Moment bounds for a square of two-orbital ions with six electrons

The cluster has eight orbitals and six electrons, with model parameters in eV:
- ions A, C and D: orbitals a and b at ε = 0; U = 1.5, J = 0.3
- ion B: orbitals a and b at ε = 0; U = 1.5, J = 0.3
Each atom has Σ εᵢnᵢ + U Σ nᵢ↑nᵢ↓, plus Kanamori's (U − 5J/2)nᵢnⱼ − 2J Sᵢ·Sⱼ + J(c†ᵢ↑c†ᵢ↓cⱼ↓cⱼ↑ + h.c.) for each pair of its orbitals. The hopping −t Σσ (c†ᵢσ cⱼσ + h.c.) has t = 0.6 for A(a)–B(a), B(a)–C(a), C(a)–D(a) and A(a)–D(a).

E(S) is this finite model's lowest energy with total spin S, measured from 1.2 eV, the rounded minimum without hopping. Do high-degree operators on single atoms or bilinears between atoms give the better lower bound?

Bounds are rounded outwards (lower ones down, upper ones up, after a tiny safety margin that can shift even round values). Gaps and percentages come from the printed numbers, and those marked ≤ are rounded up.

Writing n(s) for n electrons with spin s, the interacting atoms have these lowest energies at and near their fillings:
- A, B, C and D: 0(0) at 0; 1(1/2) at 0; 2(0) at 1.2; 2(1) at 0.6; 3(1/2) at 3

Without hopping, a lowest state has 1(1/2) on A, 1(1/2) on B, 2(1) on C and 2(1) on D, at 0.6 + 0.6. With it, numerical eigenvectors give E(0) ≤ −1.9508, E(1) ≤ −1.9305, E(2) ≤ −1.9057 and E(3) ≤ −1.1999. For certified lower bounds we minimize ⟨H⟩ over symmetric moments that make ⟨X†Y⟩ positive semidefinite for X and Y in one list for the whole cluster, in a state annihilated by Σnᵢ − 6, by the total Sᶻ − S and S⁺, and by operators that lead to an impossible sector. The list always has 1, c, c† and the bilinears within each atom.

One route adds the bilinears between atoms, which gives the D, Q and G conditions. The other makes each interacting atom's density matrix positive, and adds the spin-½ parts of its cubic operators c†cc and quintic ones c†c†ccc, with adjoints, in which just one orbital, a hopping one, appears an odd number of times. For example, with A's orbitals numbered in order, the commutator of c₁↑ with that atom's energy is 1.5n₁↓c₁↑ + 0.6n₂↑c₁↑ + 0.9n₂↓c₁↑ − 0.3S⁻₂c₁↓ + 0.3c†₁↓c₂↓c₂↑. Spin dressing adds Sᶻc↑ + S⁻c↓, with an ion's spin and another atom's hopping electron.

constraints | moments for each S | seconds | E(0) ≥ | E(1) ≥ | E(2) ≥ | gap/|E(0)|
atomic density matrices | 30, 53, 53 | 0.2 | −2.401 | −2.401 | −2.401 | 23%
those + cubic | 58, 109, 109 | 0.4 | −2.0394 | −2.0285 | −1.9537 | 4.5%
those + cubic + quintic | 118, 229, 229 | 1.0 | −2.0083 | −2.0000 | −1.9475 | 2.9%
DQG | 50, 101, 101 | 0.8 | −2.065 | −2.034 | −1.9094 | 5.9%
DQG + atomic density matrices | 53, 106, 106 | 0.8 | −2.062 | −2.033 | −1.9094 | 5.7%
both routes | 133, 266, 266 | 1.9 | −1.9695 | −1.9617 | −1.9058 | 0.96%
both + spin dressing | 181, 370, 370 | 4.0 | −1.9544 | −1.9370 | −1.9058 | 0.18%

For the singlet, which hopping takes down to −1.95 eV, DQG leaves 2.0 times the gap that the atomic route does. The trial states put the triplet 20.3 meV above the singlet, and the table proves at least 13.8 meV. These are some uncertified optimal moments for S = 0, each rounded on its own, where a hop is Σσ (c†c + h.c.).

mean of | first row | with cubic | DQG | last row | trial state, symmetrized
electrons in A(a) | 0.756 | 0.777 | 0.548 | 0.504 | 0.500
electrons in A(b) | 0.744 | 0.723 | 0.952 | 0.996 | 1.000
spin squared on A | 1.375 | 1.239 | 1.286 | 1.239 | 1.238
hop A(a)–B(a) | 1.000 | 0.966 | 0.901 | 0.925 | 0.926
spin product of A and B | −0.458 | −0.413 | −0.561 | −0.096 | −0.100

Scaling every hopping changes the comparison as follows.

S | factor | E(S) ≤ | with cubic | gap | DQG | gap
0 | 0.25 | −0.4094 | −0.4186 | 2.2% | −0.581 | 42%
0 | 0.5 | −0.8854 | −0.9146 | 3.3% | −1.033 | 17%
0 | 2 | −4.2487 | −4.399 | 3.5% | −4.3216 | 1.7%
0 | 4 | −8.9887 | −9.179 | 2.1% | −9.0301 | 0.46%
1 | 0.25 | −0.3947 | −0.4175 | 5.8% | −0.562 | 42%
1 | 0.5 | −0.8641 | −0.9109 | 5.4% | −1.005 | 16%
1 | 2 | −4.2356 | −4.385 | 3.5% | −4.2984 | 1.5%
1 | 4 | −8.9817 | −9.163 | 2.0% | −9.0163 | 0.39%
2 | 0.25 | −0.3852 | −0.4105 | 6.6% | −0.499 | 30%
2 | 0.5 | −0.8425 | −0.8851 | 5.1% | −0.8891 | 5.5%
2 | 2 | −4.21901 | −4.2586 | 0.94% | −4.21917 | ≤0.01%
2 | 4 | −8.97271 | −9.0021 | 0.33% | −8.97274 | ≤0.01%